Jaynes–Cummings–Hubbard model on the chain of linked squares at filling 1

Each site of the infinite chain of linked squares (rings ABAB, each joined to the next by a link between A sites) holds any number of photons a, and one two-level atom with lowering operator σ, so that n = a†a + σ†σ counts excitations. An A site (1/2 of all) has 2 ring bonds and 1 link bond, and a B site has 2 ring bonds.
H = −Σ_ring K_ij − ¼ Σ_link K_ij + Σ u_i, with K_ij = a_i†a_j + h.c. and u = −6σ†σ − 12(a†σ + σ†a).
Bound e, the lowest energy per site at mean density ⟨n⟩ = 1.

Bounds and percentage ranges are rounded outwards (lower ends down, upper ends up). Gaps and other percentages come from the printed numbers.

Anderson's bound writes H as a sum of overlapping cluster Hamiltonians h, each at least its lowest level. A chemical potential handles the density: replacing u by v = u + 8n shifts e by 8. Each h conserves N = Σ n, so small N can be diagonalized (levels at or near the minimum are rounded down, to certified floors). For the tail of large N, h is bounded by a sum of one-site floors, since ±K_ij ≤ n_i + n_j, and a tangent to the lower polariton, −3 − √(9 + 144n), gives u ≥ −49/4 − 4n.
A ring bond, from A to B, has h = −K₁₂ + (4/9)v₁ + ½v₂. For N = 0…5 the lowest levels are 0, −3.931, −7.1636, −6.985, −6.403, −5.556. For whole n the floor is (7/9)n − 49/9 ≥ 0.76n − 49/9 on A and n − 6.125 ≥ 0.76n − 6.125 on B, so h ≥ 0.76N − 833/72, which is at least −7.0095 from N = 6 on.
A link bond has h = −¼K₁₂ + (1/9)(v₁ + v₂). For N = 0…5 the lowest levels are 0, −0.919, −1.6916, −1.667, −1.545, −1.36. For whole n the floor is (7/36)n − 49/36 ≥ 0.19n − 49/36 on each end, so h ≥ 0.19N − 49/18, which is at least −1.5823 from N = 6 on.
So e ≥ −8 − 7.1636 + 1/4 × (−1.6916) ≥ −15.587.

For the star of bonds around an A site, let h be 0.78u + 8.37n at the centre, plus the mean of 0.18u + 2.43n − 0.98K over its 2 ring neighbours, plus 0.04u + 0.58n − 0.125K for its link neighbour. For N = 0…7 the lowest levels are 0, −3.659, −3.9, −4.075, −4.1129, −3.747, −3.34, −2.912, and none is below −2.470 from there to N = 29. For whole n the floor is 4.145n − 9.555 ≥ 0.28n − 9.555 on the centre, 0.365n − 1.1025 ≥ 0.28n − 1.1025 on each of 2 tips and 0.295n − 0.49 ≥ 0.28n − 0.49 on one tip, so h ≥ 0.28N − 12.25, which is at least −3.85 from N = 30 on.
For the star of bonds around a B site, let h be 0.82u + 9.06n at the centre, plus the mean of 0.18u + 2.54n − 1.02K over its 2 ring neighbours. For N = 0…6 the lowest levels are 0, −3.586, −3.772, −3.8917, −3.294, −2.627, −1.908, and none is below −1.150 from there to N = 20. For whole n the floor is 4.76n − 10.045 ≥ 0.4n − 10.045 on the centre and 0.4n − 1.1025 ≥ 0.4n − 1.1025 on each of 2 tips, so h ≥ 0.4N − 12.25, which is at least −3.85 from N = 21 on.
The stars add up to H with u replaced by u + 11.49n, so e ≥ −11.49 + 1/2 × (−4.1129) + 1/2 × (−3.8917) ≥ −15.493.

Trial states bound e from above. The best Gutzwiller product of one-site states that was found has n = 1 on A, and n = 1 on B. On-site energy −15.369 and hopping 0 give e ≤ −15.369. Products of clusters of 2 sites, holding 1/2 of the ring bonds, give −15.418. A pair gas starts from n = 1 everywhere, each site in its lowest state, with energy −15.3693. Exciting a bond to the normalized first-order correction to its two sites costs Δ = 10.54, with matrix element τ = 1.016 and 0.2541 on ring and link bonds. Let ψ be the square root of a distribution that excites disjoint bonds with weight y² each, y = 0.094 and 0.023. As ψ ≥ 0 and no off-diagonal element of H is positive, other hops can be dropped, and a bond that is excited with probability w adds at most w(Δ − 2τ/y). The monomer–dimer recursion gives w ≥ 0.008604 and 0.0005106. With 1 and 1/4 bonds per site that adds at most −0.0967, so e ≤ −15.466. Matrix-product states of bond dimension 2, 4, 8 and 12 give −15.415, −15.466, −15.473 and −15.473.

In the table, a cluster's bonds first have equal weights within a class, each with its share of its ends. Then each u, n and bond gets its own weight. The chemical potential is optimized for every entry. Sectors up to the listed N (lower for a row's smaller clusters) are certified one by one, on symmetric states, which hold the lowest level by Perron–Frobenius. An asterisk means that the tail's floor is reached, so a higher N could do better. Gaps from the reweighted bounds to −15.473 are relative to T = 0.219, the size of the hopping energy in the matrix-product state.
clusters | sites | N ≤ | states in the largest sector | e ≥ (equal) | e ≥ (reweighted) | gap | seconds
bonds | 2, 2 | 18 | 72 | −15.587 | −15.587 | 52% | 0.2
pairs of adjacent bonds of one class + link bonds | 3, 3, 2 | 15 | 466 | −15.525 | −15.508 | 16% | 1
stars | 4, 3 | 26 | 24181 | −15.516* | −15.493* | 9.1% | 10
4-rings + link bonds | 4, 2 | 12 | 1319 | −15.493 | −15.492 | 8.7% | 0.4

Once averaged over the lattice's symmetries, a state has the same ⟨n⟩, ⟨u⟩ and ⟨K⟩ throughout each class, and reweighting exploits that. The optimum of the equally weighted 4-rings + link bonds has these uncertified averages:
part | averages | its best share of the class's u or K
α: 2 A sites of degree 2 | ⟨n⟩ = 1.00, ⟨u⟩ = −15.23 | 0.85
β: 2 B sites of degree 2 | ⟨n⟩ = 1.00, ⟨u⟩ = −15.25 | 1.00
4 ring bonds α–β | ⟨K⟩ = 0.23 | 1.00
γ: 2 A sites of degree 1 | ⟨n⟩ = 1.00, ⟨u⟩ = −15.14 | 0.15
1 link bond γ–γ | ⟨K⟩ = 0.42 | 1.00
After reweighting, ⟨u⟩ = −15.23 on A sites, ⟨u⟩ = −15.24 on B sites, ⟨K⟩ = 0.24 on ring bonds and ⟨K⟩ = 0.32 on link bonds. Leaving the weights of n or of u unoptimized gives −15.492 or −15.493. With all weights free, also making equivalent sites agree on every P(n) up to n = 4 adds nothing visible. Thus −15.492 ≤ e ≤ −15.473, and the Gutzwiller bound is too high by 47% to 57% of T.

With the hopping scaled by s, using reweighted 4-rings + link bonds:
s | e ≥ | Gutzwiller e ≤
1/4 | −15.377 | −15.369
1/2 | −15.399 | −15.369
3/4 | −15.437 | −15.369
5/4 | −15.566 | −15.369
3/2 | −15.661 | −15.369
2 | −15.922 | −15.498
As e is concave in s, the true hopping energy at s = 1 is at least (−15.566 + 15.473)/0.25 = −0.372 and at most (−15.473 + 15.399)/0.5 = −0.148.